The transverse-field Ising model on a pentagonal bipyramid, at Γ = 1.5

With Pauli matrices on 7 sites, H = C − Γ Σ Xᵢ and C = Σ J ZᵢZⱼ over 15 bonds:
J = 1 on 1–2, 1–5, 1–6, 1–7, 2–3, 2–6, 2–7, 3–4, 3–6, 3–7, 4–5, 4–6, 4–7, 5–6, 5–7
Bound the lowest energy E₀.

Bounds are rounded outwards (lower ones down, upper ones up), and the values g(b) are rounded down before they are summed. Errors come from the printed bounds.

C is least, −5, in 22 configurations, such as {1…5} down, which frustrates 1–2, 1–5, 2–3, 3–4, 4–5. So −5 − 7×1.5 = −15.5 ≤ E₀ ≤ −10.5, the energy with every X = 1. Give each site half of its bonds' energy, of size at most ½Σ|J|. Xᵢ anticommutes with that, so E₀ ≥ −5×√(1.5² + 2²) − 2×√(1.5² + 2.5²) ≥ −18.331. That ignores frustration. Sharing out only 0.25C, and bounding the rest by C's minimum, E₀ ≥ −0.75×5 − 5×√(1.5² + 0.5²) − 2×√(1.5² + 0.625²) ≥ −14.906.

No off-diagonal element is positive, so E₀ ≥ min Hψ/ψ over configurations, for any ψ > 0 (Barta). Take ψ = r^(C/2) with r = 0.794. If flipping site i raises C by 2bᵢ, then Hψ/ψ = Σ g(bᵢ) with g(b) = −b/2 − 1.5×0.794ᵇ, which is at least −2.974 at b = 5, −2.597 at 4, −2.251 at 3, −1.946 at 2, −1.691 at 1, −1.5 at 0, −1.39 at −1, −1.38 at −2, −1.497 at −3, −1.775 at −4, −2.254 at −5. The worst configuration at each value of C:
C | configurations | down spins of the worst | Hψ/ψ
−5 | 22 | {1…5} | 2g(5) + 5g(0) ≥ −13.448
−3 | 20 | {1,3,6} | 3g(2) + g(1) + 2g(0) + g(−1) ≥ −11.919
−1 | 20 | {1,3} | 2g(4) + g(0) + 2g(−1) + 2g(−2) ≥ −12.234
1 | 40 | {1,6} | g(3) + g(2) + 2g(0) + 2g(−2) + g(−3) ≥ −11.454
3 | 10 | {1,2} | 2g(2) + 2g(−1) + 2g(−2) + g(−4) ≥ −11.207
5 | 4 | {6} | g(5) + 5g(−2) + g(−5) ≥ −12.128
7 | 10 | {1} | g(4) + 2g(−2) + 2g(−3) + 2g(−4) ≥ −11.901
15 | 2 | {} | 5g(−4) + 2g(−5) ≥ −13.383
So Barta's bound is E₀ ≥ −13.448.

The eigenvector certifies −12.23578 ≤ E₀ ≤ −12.23577. It has mean X ≈ 0.88, and weight ≈ 0.53 on the 22 minima of C. Optimized Barta and Rayleigh bounds, with sizes counted after symmetry, and errors from that upper end relative to the 1.73577 that it gains below −10.5:
  log ψ ∝ C (1 parameter): −13.445 (70%) and −12.177 (3.4%)
  a weight per bond (2 parameters): −13.025 (45%) and −12.186 (2.9%)
  + ZᵢZⱼ at distance 2 (4 parameters): −12.355 (6.9%) and −12.2336 (0.13%)
  + any function of each bᵢ (9 parameters): −12.251 (0.88%) and −12.23564 (<0.01%)
Minimizing ⟨H⟩ subject only to ⟨O†O⟩ ≥ 0 needs no enumeration. It gives −12.425 (11%; 14 moments) with O spanned by 1 and single Paulis, −12.425 (11%; 25 moments) with bond ZZ too and −12.2388 (0.17%; 108 moments, 0.3 s) with all bond strings.

The two simple lower bounds at other fields, each retuned, with wC shared out among the sites and the rest bounded by C's minimum:
Γ | w | anticommutation ≥ | r | Barta ≥ | E₀ ≤
0.25 | 0.05 | −6.66 | 0.57 | −6.29 | −5.82
1 | 0.15 | −11.61 | 0.742 | −10.45 | −9.30
3 | 0.5 | −24.82 | 0.8712 | −23.02 | −21.99
10 | 1 | −71.61 | 0.9538 | −70.79 | −70.34